Four strictly correlated electrons in an exponential cloud

In continuous three-dimensional space, four electrons have a density ρ ∝ exp(−2r). Pairs at distance d repel with w = exp(−d/2)/d. V is the least mean repulsion of any plan, a joint distribution of the 4 positions with density ρ.

Bounds on V are rounded outwards (lower ones down, upper ones up), and percentages come from the printed numbers.

A first bound uses only ∫r²ρ = 4·3 = 12. As Σ_{i<j} d² = 4Σ|r_i|² − |Σr_i|², the mean d² of the 6 pairs is at most (2/3)·12 = 8, and since w is falling and convex in d², V is at least 6 times w at that d²: V ≥ 0.515.

Upper bounds. The mean number N(r) within r is 1, 2, … at r = 0.864, 1.34, 1.96. Cut ρ into 1600 thin shells of equal weight, deal them into 400 equally likely configurations, optimize each one's angles and rotate it at random. Placing electrons at N(r) = t, 1 + t, 2 + t, … for 0 < t < 1 gives V ≤ 0.920704, the zigzag t, 2 − t, 2 + t, 4 − t gives 0.877806, and annealing the deal gives 0.871248 (4 s).

Lower bounds. Suppose w ≥ g = u(r) + u(r′) + Σ_{l≤L} K_l(r, r′) P_l(cos θ) at all radii and mutual angles θ, where each kernel K_l is positive semidefinite. Summed over all pairs and self-pairs, its term is a sum of squared multipole moments, which average at least those of ρ (zero for l > 0). So V ≥ 3∫ρu + ½∬ρρK₀ − ½Σ∫ρK_l(r, r). A semidefinite program finds g in 18 radial splines, and interval arithmetic checks it everywhere, lowering it slightly where needed. Gaps to the best plan are relative to its repulsion:
L | unknowns | V ≥ | gap | time | g at r = r′ = 1.3
0 | 171 | 0.643372 | 26% | 5 s | 0.105
1 | 342 | 0.871083 | 0.019% | 7 s | 0.204 + 0.123 cos θ
2 | 513 | 0.871088 | 0.018% | 7 s | 0.204 + 0.123 cos θ
3 | 684 | 0.871089 | 0.018% | 7 s | 0.204 + 0.123 cos θ
Terms of g under 0.0005 in size are left out.

So 0.871089 ≤ V ≤ 0.871248. What follows is uncertified.

The bound's derivative approximates the Kantorovich potential v = δV/δρ; a trap −v would balance the repulsion. The last three columns are averages over the best plan, for an electron at r and for the count within r:
r | N(r) | ρ | v − v(3.1) | outward force | distance to nearest neighbour | count's variance
0.41 | 0.20 | 0.56 | 0.857 | 0.35 | 1.7 | 0.16
0.67 | 0.61 | 0.33 | 0.750 | 0.46 | 1.6 | 0.24
0.86 | 0.99 | 0.23 | 0.660 | 0.48 | 1.6 | 0.26
1 | 1.29 | 0.17 | 0.593 | 0.47 | 1.7 | 0.23
1.2 | 1.72 | 0.12 | 0.501 | 0.44 | 1.7 | 0.57
1.4 | 2.12 | 0.077 | 0.416 | 0.40 | 1.7 | 0.63
1.7 | 2.64 | 0.042 | 0.305 | 0.34 | 1.9 | 0.42
2 | 3.05 | 0.023 | 0.212 | 0.28 | 2.2 | 0.27
2.4 | 3.43 | 0.010 | 0.115 | 0.21 | 2.4 | 0.25
3.1 | 3.79 | 0.0026 | 0 | 0.13 | 3.1 | 0.17

How closely the rounded series for g follow w at r = r′ = 1.3:
θ | w | L = 1 | L = 2 | L = 3
15° | 2.487 | 0.323 | 0.323 | 0.323
30° | 1.061 | 0.311 | 0.311 | 0.311
45° | 0.611 | 0.291 | 0.291 | 0.291
60° | 0.402 | 0.266 | 0.266 | 0.266
75° | 0.286 | 0.236 | 0.236 | 0.236
90° | 0.217 | 0.204 | 0.204 | 0.204
105° | 0.173 | 0.172 | 0.172 | 0.172
120° | 0.144 | 0.143 | 0.143 | 0.143
150° | 0.113 | 0.097 | 0.097 | 0.097
180° | 0.105 | 0.081 | 0.081 | 0.081

Each program's dual is a relaxed pair distribution. In any plan 4 + 2⟨Σ_{i<j} P_l(cos θ)⟩ is a mean square, but these distributions need to keep it nonnegative only for l ≤ L:
l | L = 1 | L = 2 | L = 3 | plan
1 | 0.3 | 0.3 | 0.3 | 0.3
2 | 0.5 | 0.5 | 0.5 | 0.5
3 | 7 | 7 | 7 | 7
4 | 5 | 5 | 5 | 4
5 | 1.6 | 1.6 | 1.6 | 2.2
6 | 5 | 5 | 5 | 5

Some of the plan's configurations, as radii and angles from the outermost, with their repulsion before rounding:
1.8 at 0°, 1.8 at 112°, 1.7 at 112°, 0.31 at 107°: repulsion 0.876
2.4 at 0°, 1.5 at 110°, 1.3 at 107°, 0.49 at 83°: repulsion 0.886
2.8 at 0°, 1.4 at 108°, 1.2 at 103°, 0.61 at 81°: repulsion 0.881
2.3 at 0°, 2.0 at 116°, 0.82 at 97°, 0.72 at 94°: repulsion 0.878
3.2 at 0°, 1.3 at 106°, 0.92 at 93°, 0.82 at 88°: repulsion 0.876